Closed-walk bounds for the Γ-matrix Kitaev model on a modulated diamond lattice, K = (3, 2, 2, 1)

Spins 3/2, each with five anticommuting Hermitian matrices Γ that square to 1, sit on an infinite diamond lattice with a periodic pattern of couplings. Its 3D cell has eight sites (A1 to A4, B1 to B4), and B1(0,1,0) is B1 shifted by (0,1,0) cells. Each cell's 16 bonds form four symmetry classes:
class 1, K₁ = 3: A1–B1, A2–B3, A3–B2, A4–B4 (making dimers)
class 2, K₂ = 2: A1–B1(0,1,0), A2–B3(0,−1,0), A3–B2(0,1,0), A4–B4(0,−1,0) (making dimers)
class 3, K₃ = 2: B1–B2, B1–B2(1,0,0), B3–B4, B3–B4(1,0,0) (making chains)
class 4, K₄ = 1: A1–A2, A1–A2(1,0,0), A3–A4(0,0,−1), A3–A4(1,0,−1) (making chains)
A site uses a different Γ for each of its bonds in H = Σ K ΓᵢΓⱼ. Bound the ground-state energy per site, e, without assuming a flux sector.

Bounds are rounded outwards (lower ones down, upper ones up), and any percentage after “over” down. Gaps come from the printed bounds.

Kitaev's mapping turns H into free Majorana fermions with conserved bond signs uᵢⱼ = −uⱼᵢ = ±1. For the best signs, e = −⟨|ε|⟩/2, averaged over the eigenvalues ε of Mᵢⱼ = iKuᵢⱼ. Row sums show |ε| ≤ 9. The moments μₙ = ⟨εⁿ⟩ count closed walks, and odd loops cancel against their reverses. Let w₁, w₂, w₃, w₄ be the mean product of iu around these loops, from −1 (π flux) to 1:
w₁: A1–B1–B2–A3–B2(0,1,0)–B1(0,1,0), four hexagons a cell
w₂: A1–A2–B3–A2(0,1,0)–A1(0,1,0)–B1(0,1,0), four hexagons a cell
w₃: A1–A2–B3–B4(1,0,0)–B3(1,0,0)–A2(1,0,0), four hexagons a cell
w₄: A1–A2–B3(0,−1,0)–B4(1,−1,0)–B3(1,−1,0)–A2(1,0,0), four hexagons a cell
With ΣK² = 15 at A1 and 21 at B1,
  μ₂ = 18
  μ₄ = 552
  μ₆ = 20022 + 864w₁ + 216w₂ + 216w₃ + 96w₄
  μ₈ = 787968 + 92160w₁ + 21312w₂ + 23040w₃ + 11520w₄ + 9504v
where −1 ≤ v ≤ 1 averages the 24 further loops a cell that 8 steps can trace.

Cauchy–Schwarz gives e ≥ −√μ₂/2 ≥ −2.1214. An even polynomial that touches t = |ε| from above at 3 and 7 uses more:
  53361 + 9223t² − 137t⁴ + t⁶ − 42000t = (t − 3)²(t − 7)²(121 + 20t + t²) ≥ 0.
Averaging gives 42000⟨|ε|⟩ ≤ 163773 + 864w₁ + 216w₂ + 216w₃ + 96w₄, which is at most 165165, at w₁ = 1, w₂ = 1, w₃ = 1 and w₄ = 1. So e ≥ −1573/800 = −1.96625.

For a trial sector, take u = 1 along each bond as listed, but −1 on B1–B2(1,0,0), B3–B4(1,0,0), A1–A2(1,0,0) and A3–A4(1,0,−1), repeated in every cell. Then w₁ = 1, w₂ = 1, w₃ = 1 and w₄ = 1, and this sector has μ₄ = 552 and μ₆ = 21414. Hölder's inequality gives e ≤ −√(μ₂³/μ₄)/2 ≤ −1.6252, and polynomials under |ε| of degree 8, 12 and 32 give −1.8073, −1.8593 and −1.9067. An uncertified band sum is −1.9123.

Any even polynomial above |ε| on [0, 9] bounds e from below once every loop is given its worst flux. A linear program picks one of each degree, and Sturm's theorem checks it. The last two columns describe the uncertified optimum, and like the gap they use the loop relations.
degree | loop types | e ≥ | with loop relations | relative gap to −1.9067 | touches at t | w₁, w₂, w₃, w₄
2 | 0 | −2.1214 | −2.1214 | 11% | 4.2 | –
4 | 0 | −2.0376 | −2.0376 | 6.9% | 3.8, 9.0 | –
6 | 4 | −1.9627 | −1.9627 | 2.9% | 2.9, 6.5 | 1, 1, 1, 1
8 | 8 | −1.9543 | −1.9500 | 2.3% | 2.7, 6.1, 9.0 | 1, 1, 1, 1
10 | 39 | −1.9417 | −1.9321 | 1.3% | 2.2, 5.0, 7.2 | 1, 1, 1, 1
12 | 152 | −1.9414 | −1.9280 | 1.1% | 2.1, 4.7, 7.0, 9.0 | 1, 1, 1, 1
The 3720 loop relations at degree 12 are among the linear inequalities that follow when two loops' signs fix that of a third.

The best lower bound is the table's entry for degree 12 with loop relations, from a separate polynomial that isn't printed. So −1.9280 ≤ e ≤ −1.9067. At degree 12 with the loop relations, w₁ ≤ −0.25 would force e ≥ −1.9066, so over 37% of those hexagons have zero flux. The 0.0213 between the bounds is too wide for this energy argument to fix the sign of w₁, w₂ or w₃. Only w₁, w₂ and w₃ were tested in this way.